Branching on symmetry in a 2-RDM bound: 6 electrons in 5 orbitals of dimethylformamide with its C4–O bond stretched to 2.10 Å

Dimethylformamide (C₃H₇NO, SMILES CN(C)C=O, with its heavy atoms numbered from the left), with its C4–O bond stretched from 1.21 to 2.10 Å. Bond lengths in Å: C4–H12 1.11. We keep 6 electrons in 5 delocalized RHF/6-31G orbitals, named by their main parts, and freeze the other 34. Filled in the mean field: 1 = σ(C4–H12) + σ(C4–O), 2 = σ(C4–H12) − σ(C4–O), 3 = p(O). Empty: 4 = σ*(C4–O), 5 = σ*(C4–H12).

H = Σ h_pq E_pq + ½ Σ (pq|rs)(E_pq E_rs − δ_qr E_ps), where E_pq = a_p†a_q + b_p†b_q, and a and b annihilate up and down electrons. Our bounds are for this finite model, defined by these rounded integrals, with h_pq = h_qp, (pq|rs) = (qp|rs) = (rs|pq) and all others zero. All energies are in millihartree.
h11 = −2692, h22 = −2474, h33 = −2321, h44 = −2346, h55 = −1730, h12 = 92, h14 = −61, h15 = −227, h24 = −43, h25 = −63, h45 = 35
(11|11) = 659, (11|22) = 443, (11|33) = 221, (11|44) = 291, (11|55) = 614, (22|22) = 531, (22|33) = 347, (22|44) = 421, (22|55) = 433, (33|33) = 771, (33|44) = 644, (33|55) = 209, (44|44) = 681, (44|55) = 277, (55|55) = 634
(12|12) = 64, (13|13) = 1, (14|14) = 19, (15|15) = 132, (23|23) = 8, (24|24) = 111, (25|25) = 54, (34|34) = 33, (45|45) = 16
(11|12) = 54, (11|14) = 26, (11|15) = 40, (11|24) = −99, (11|25) = −19, (11|45) = 40, (22|12) = −50, (22|14) = 35, (22|15) = 61, (22|24) = −68, (22|25) = 52, (22|45) = −13, (33|12) = −49, (33|14) = −20, (33|15) = 22, (33|24) = 151, (33|25) = 6, (33|45) = −40, (44|12) = −58, (44|14) = −8, (44|15) = 40, (44|24) = 123, (44|25) = 16, (44|45) = −40, (55|12) = 66, (55|14) = 13, (55|15) = 3, (55|24) = −100, (55|25) = −17, (55|45) = 35
(12|14) = −22, (12|15) = −37, (12|24) = −2, (12|25) = −22, (12|45) = 12, (13|23) = −2, (13|34) = −3, (14|15) = 30, (14|24) = −29, (14|25) = 10, (14|45) = 3, (15|24) = −21, (15|25) = 54, (15|45) = −12, (23|34) = 14, (23|35) = −1, (24|25) = −19, (24|45) = −15, (25|45) = −22, (34|35) = −3

We want a narrow window on the energy E of the lowest singlet. Does symmetry help more than further positivity conditions? The variational 2-RDM (two-electron reduced density matrix) lower bound, or bootstrap, is a semidefinite program. Its unknowns are the one- and two-body moments (expectation values), and it minimizes ⟨H⟩ under conditions that the true state meets. The moments that it finds, the minimizer, need not be those of any state. They can be taken real, and averaged over spin rotations and the changes of orbitals' signs that leave H unchanged. We start with the sum rules ⟨N⟩ = 6, ⟨E_pq N⟩ = 6⟨E_pq⟩ and ⟨S²⟩ = 0, and with ⟨O†O⟩ ≥ 0 for every O that removes two electrons (the P condition), adds two (Q) or moves one (G). Our plan from the start is to branch on a symmetry. In the first step we compare that with some cheap conditions, and then we set a target for the gap. At each later step we try further conditions, going on to larger ones, up to a limit, if none gains much. We shortlist them by their results, and from that list keep the cheapest that meets the target, or else the cheapest that gains at least half as much as the best.

For orbital 1, say, α1 = a1†a1, β1 = b1†b1, α1′ = 1 − α1, n1 = E11, m1 = 2 − n1, S1 is its spin, and s1 and d1 project on single and double occupation. A configuration lists the number of electrons in each orbital. The upper bound comes from a trial state, here the lowest singlet eigenvector, at −9153.492. Its main configurations, with their weights rounded down, are 22200 94.8%, 22020 2.0%, 20220 1.4%, 02202 0.47%, 21210 0.45%, 11202 0.23%. Numbers are computed in floating point unless they are called proved. Proved bounds are rounded outwards. Unproved energies and gains can be off by 1 in their last digit, as we round them so that they add up. Working uses the printed numbers, an expectation value given without working uses the unrounded moments, and a 0 may be a small number rounded.

Step 1. P, Q and G give −9156.916, which leaves a gap of 3.424. We show a few of the moments, rounded, in units of 10⁻⁴. We mostly pick ones that differ a lot from the trial state's, or that a test below depends on.
moment | meaning | trial state | minimizer
m2m3 | holes in orbital 2 times holes in p(O) | 3 | 227
m2n5 | holes in orbital 2 times electrons in σ*(C4–H12) | 124 | 407
m3n4 | holes in p(O) times electrons in σ*(C4–O) | 822 | 1124
n4n5 | electrons in σ*(C4–O) times electrons in σ*(C4–H12) | 40 | 384
S3·S5 | spin correlation of p(O) and σ*(C4–H12) | 0 | −46
E42 | an electron from orbital 2 to σ*(C4–O) | 813 | 823
E42² | a pair from orbital 2 to σ*(C4–O) | −2325 | −2558
Against the trial state, the minimizer changes the terms of H that move no electrons by +4.46. Among the others, it saves most on moving an electron from orbital 2 to σ*(C4–O) (−2.90), then a pair from orbital 2 to σ*(C4–O) (−2.59), then a pair from orbital 2 to σ*(C4–H12) (−1.46).
With K = n4 + n5 electrons excited, ⟨K(K − 1)⟩/⟨K⟩ would be 1 for double excitations alone. It is 0.98 in the trial state and 1.42 in the minimizer, whose excitations come in larger bunches.

To find the numbered tests, we scan thousands of simple inequalities at the minimizer, and pick a few that it breaks, favouring short ones with a large estimated gain. For contrast, we sometimes add one that it meets.

(1) X = β4 + β5 − β3′ − α5 takes integer values, so X(X − 1) ≥ 0.
⟨½X(X − 1)⟩ = ⟨β3′ + α5 − β3′β4 + β3′α5 − β3′β5 − β4α5 + β4β5 − α5β5⟩ = 287 + 146 − 287 + 20 − 51 − 111 + 81 − 106 = −21, which is impossible. The trial state gives 6.8. Mixing in 21/27.8 ≈ 76% of the trial state would repair it, so alone it can close at most that much of the gap.

Erdahl's T1 condition is ⟨O†O + OO†⟩ ≥ 0 for any sum O of products of three annihilators. The three-body terms cancel. T2 is like T1, but for products of a creator followed by two annihilators. T2′ extends T2 by letting each of its two squares add its own single annihilators, on any of the same orbitals, to O. Braces limit O to some orbitals. Three sets in braces give the orbitals for each of O's three factors. Doublet or quartet limits O to that spin. We can ask that a few orbitals have a positive reduced density matrix, with only the electron numbers and spins that the other orbitals can complete. Its higher moments are new unknowns, shared with any other condition on those orbitals.
A condition's cost is its number of Lagrange multipliers: one for an equation or inequality, and r(r + 1)/2 for each spin block with r rows, which makes 1000 for P, Q and G. Its least eigenvalue is that of its matrix at the current minimizer, in the moments' units, with a row for each distinct product of operators. Its gain is the rise in the bound when we add it and solve again. A density matrix has a row for each allowed state. Higher moments are chosen to make the least eigenvalue as large as possible, even where kept conditions share them.
To search for good orbitals for a type of condition, we estimate the gains of many choices, solve with up to three of the most promising, and list the best. Other candidates may just take the orbitals of a numbered test. In all we solve with 11 conditions, and list 6.
condition | cost | least eigenvalue | gain
(1) alone | 1 | – | 0.421
T2 on {2,5} | 39 | −12 | 0.037
quartet T1 | 55 | 0 | 0.000
density matrix of {3,4,5} | 91 | −2.1 | 0.466
T2′ on {2,4}†{3}{2,4} | 115 | −44 | 0.994
doublet T1 on {4,5}{1,2,4}{1,2,5} | 171 | −67 | 2.252

Now consider symmetry. Every term of H changes the number of electrons in {3} by an even amount, so an eigenstate can be taken to have a definite parity there, which is that of the number of singly occupied orbitals.
{3} is even in the trial state, which requires −s3 = 0. The minimizer has ⟨−s3⟩ = −175, which shows that it mixes in the other parity.

We can add the density matrix of such a set with both parities, or branch: solve once with only its even states and once with only its odd ones, and take the lower of the two bounds.
orbitals | both parities | even | odd | gain
{3} | −9156.916 | −9155.284 | −9093.958 | 1.632
As planned, we branch on {3}, which gains less than the best of the conditions above, even though we put a low cap on their cost. Adding all of T1 instead would gain 3.070 at a cost of 875. The odd branch is already above the trial state, so only the even one needs more work, and its gap is 1.792. We set a target of 0.15. From now on, a density matrix keeps only the states that can occur in that branch.

Step 2.
moment | meaning | trial state | minimizer
d5 | σ*(C4–H12) doubly occupied | 86 | 101
m3 | holes in p(O) | 412 | 500
m2n5 | holes in orbital 2 times electrons in σ*(C4–H12) | 124 | 248
n4n5 | electrons in σ*(C4–O) times electrons in σ*(C4–H12) | 40 | 211
E52² | a pair from orbital 2 to σ*(C4–H12) | −669 | −1018
⟨K(K − 1)⟩/⟨K⟩ is 1.24, against 0.98 in the trial state.

(2) This tests the amplitude for moving an electron from orbital 1 to orbital 2 with the T1 operators u = a1b2a5, v = a2b2a5 and w = b1a2a5, writing (u,v) for ⟨u†v + vu†⟩.
(u,u) = ⟨α1β2α5 + α1′β2′α5′⟩ = ⟨α5 + α1′β2′ − α1′α5 − β2′α5⟩ = 118 + 27 − 78 − 65 = 2
(v,v) = ⟨α2β2α5 + α2′β2′α5′⟩ = ⟨α5 + α2′β2′ − α2′α5 − β2′α5⟩ = 118 + 187 − 59 − 65 = 181
(w,w) = ⟨β1α2α5 + β1′α2′α5′⟩ = ⟨α5 + β1′α2′ − β1′α5 − α2′α5⟩ = 118 + 27 − 73 − 59 = 13
(u,v) = ⟨−a2†a1β2′ + a2†a1α5⟩ = −12 + (−35) = −47
(u,w) = ⟨−a1†b2†b1a2⟩ = −8
(v,w) = ⟨b2†b1α2′ − b2†b1α5⟩ = 12 − (−28) = 40
For O = 9u + 2v + w, (O,O) = 81(2) + 4(181) + 13 + 36(−47) + 18(−8) + 4(40) = −777, which is impossible. The trial state gives 287. So alone it can close at most 777/1064 ≈ 73% of the gap.

(3) W = S4·S5 − S2·S5 vanishes unless σ*(C4–H12) has an unpaired electron. If only orbital 4 has one too, W ≥ −¾, and if only 2 has, W ≥ −¼. If both have, W is 0 in the quartet and ±½√3 in the doublets. So, rounding down, W ≥ −⅞ s5.
⟨⅞ s5 + S4·S5 − S2·S5⟩ = ⅞(35) + (−29) − 10 ≈ −8.4, which is impossible. The trial state gives 15.6.

We solve with 9 conditions, and list 6.
condition | cost | least eigenvalue | gain
(2) alone | 1 | – | 0.330
T2 on {2,4}†{5}{1,2} | 46 | −22 | 0.701
quartet T1 | 55 | 0 | 0.000
density matrix of {2,4,5} | 85 | −3.7 | 0.498
doublet T1 on {4,5}{1,2,4}{1,2,5} | 171 | −27 | 0.965
T1 on {1,5}{1,2,4}{2,4,5} | 181 | −27 | 1.223
We keep T2 on {2,4}†{5}{1,2}, and the gap falls to 1.091.

Step 3.
moment | meaning | trial state | minimizer
m2n5 | holes in orbital 2 times electrons in σ*(C4–H12) | 124 | 204
n4n5 | electrons in σ*(C4–O) times electrons in σ*(C4–H12) | 40 | 110
S2·S5 | spin correlation of orbital 2 and σ*(C4–H12) | −3 | 5
E52² | a pair from orbital 2 to σ*(C4–H12) | −669 | −884
E41E51 | electrons from orbital 1 to σ*(C4–O) and from orbital 1 to σ*(C4–H12) | −385 | −502

(4) This tests the amplitude for moving an electron from orbital 1 to orbital 2 with the T1 operators u = a1b2a5, v = a1a2b5, w = a2b2a5 and x = a3b3a5.
(u,u) = ⟨α1β2α5 + α1′β2′α5′⟩ = ⟨α5 + α1′β2′ − α1′α5 − β2′α5⟩ = 109 + 32 − 75 − 53 = 13
(v,v) = ⟨α1α2β5 + α1′α2′β5′⟩ = ⟨β5 + α1′α2′ − α1′β5 − α2′β5⟩ = 109 + 16 − 70 − 53 = 2
(w,w) = ⟨α2β2α5 + α2′β2′α5′⟩ = ⟨α5 + α2′β2′ − α2′α5 − β2′α5⟩ = 109 + 173 − 49 − 53 = 180
(x,x) = ⟨α3β3α5 + α3′β3′α5′⟩ = ⟨α5 + α3′β3′ − α3′α5 − β3′α5⟩ = 109 + 215 − 7 − 7 = 310
(u,v) = ⟨−a2†b5†b2a5⟩ = 3
(u,w) = ⟨−a2†a1β2′ + a2†a1α5⟩ = −14 + (−39) = −53
(u,x) = ⟨a3†b3†b2a1⟩ = −40
(v,w) = ⟨a5†b2†b5a1⟩ = 8
(v,x) = 0
(w,x) = ⟨a3†b3†b2a2⟩ = 176
For O = 10u − 6v + 4w − x, (O,O) = 100(13) + 36(2) + 16(180) + 310 − 120(3) + 80(−53) − 20(−40) − 48(8) + 12(0) − 8(176) = −1030, which is impossible. The trial state gives 467.

(5) The spin of σ*(C4–H12) can't pair fully with orbital 1, p(O) and σ*(C4–O) at once. They have spin j ≤ 3/2, and its product with a spin ½ is at least −(j + 1)/2. So S5·(S1 + S3 + S4) ≥ −(5/4) s5.
⟨(5/4) s5 + S1·S5 + S3·S5 + S4·S5⟩ = 8, so it holds. The trial state gives 15.6.

We solve with 7 conditions, and list 4.
condition | cost | least eigenvalue | gain
quartet T2 on {1,2,5}†{2,5}{4,5} | 45 | −8.4 | 0.217
T1 on {5}{1,2,4}{1,2,4} | 51 | −11 | 0.283
quartet T1 | 55 | 0 | 0.000
(4) for every choice of orbitals | 120 | – | 0.105
We keep quartet T2 on {1,2,5}†{2,5}{4,5}, and the gap falls to 0.874.

Step 4.
moment | meaning | trial state | minimizer
m1n5 | holes in orbital 1 times electrons in σ*(C4–H12) | 274 | 284
m2n5 | holes in orbital 2 times electrons in σ*(C4–H12) | 124 | 178
n4n5 | electrons in σ*(C4–O) times electrons in σ*(C4–H12) | 40 | 98
E52² | a pair from orbital 2 to σ*(C4–H12) | −669 | −840
E41E51 | electrons from orbital 1 to σ*(C4–O) and from orbital 1 to σ*(C4–H12) | −385 | −458
Against the trial state, the minimizer changes the terms of H that move no electrons by +1.58. Among the others, it saves most on moving a pair from orbital 2 to σ*(C4–H12) (−0.93), then two electrons from orbital 1 to σ*(C4–O) and σ*(C4–H12) (−0.44), then a pair from orbital 2 to σ*(C4–O) (−0.35).

(6) This tests the amplitude for moving an electron from orbital 1 to orbital 2 with the T1 operators u = a1b2a5, v = a2b2a5, w = a1a2b5 and x = a3b3a5.
(u,u) = ⟨α1β2α5 + α1′β2′α5′⟩ = ⟨α5 + α1′β2′ − α1′α5 − β2′α5⟩ = 106 + 28 − 74 − 45 = 15
(v,v) = ⟨α2β2α5 + α2′β2′α5′⟩ = ⟨α5 + α2′β2′ − α2′α5 − β2′α5⟩ = 106 + 172 − 44 − 45 = 189
(w,w) = ⟨α1α2β5 + α1′α2′β5′⟩ = ⟨β5 + α1′α2′ − α1′β5 − α2′β5⟩ = 106 + 13 − 68 − 45 = 6
(x,x) = ⟨α3β3α5 + α3′β3′α5′⟩ = ⟨α5 + α3′β3′ − α3′α5 − β3′α5⟩ = 106 + 214 − 8 − 8 = 304
(u,v) = ⟨−a2†a1β2′ + a2†a1α5⟩ = −16 + (−39) = −55
(u,w) = ⟨−a2†b5†b2a5⟩ = 0
(u,x) = ⟨a3†b3†b2a1⟩ = −40
(v,w) = ⟨a5†b2†b5a1⟩ = 7
(v,x) = ⟨a3†b3†b2a2⟩ = 177
(w,x) = 0
For O = 10u + 4v − 3w − x, (O,O) = 100(15) + 16(189) + 9(6) + 304 + 80(−55) − 60(0) − 20(−40) − 24(7) − 8(177) + 6(0) = −302, which is impossible. The trial state gives 313.

We solve with 12 conditions, and list 8.
condition | cost | least eigenvalue | gain
(6) with any coefficients | 10 | −2.6 | 0.036
quartet T2 on {1,2,4}†{1,5}{2,5} | 45 | −5.1 | 0.193
T1 on {5}{1,2}{1,4,5} | 51 | −5.3 | 0.056
quartet T1 | 55 | 0 | 0.000
(6) for every choice of orbitals | 120 | – | 0.036
T1 on {1,2,4,5} | 220 | −8.3 | 0.439
quartet T2 on {1,2,4,5} | 300 | −12 | 0.753
T2′ on {1,2,4,5}†{5}{1,2,5} | 442 | −5.4 | 0.153
We keep quartet T2 on {1,2,4,5}, and the gap falls to 0.121.

That meets the target. Without branching, the same additions and the density matrix of {3} with both parities would leave 2.170. For comparison, the even branch would leave 0.232 with all of T1 at a cost of 875, or 0.005 with all of T2′ at a cost of 10455.

For the conditions that we kept, the Lagrange multipliers write H as a constant plus terms with nonnegative expectation values (a sum-of-squares certificate, too long to print). Rounding them and the trial state, checking in exact arithmetic and rounding the result outwards proves that the odd branch is at least −9093.959, and that −9153.614 ≤ E ≤ −9153.492.
Evaluating the certificate in the trial state shows where the remaining gap is, rounded so as to add up: 0.003 in P, 0.017 in Q, 0.079 in G and 0.022 in quartet T2 on {1,2,4,5}. The other conditions have under 0.001 each.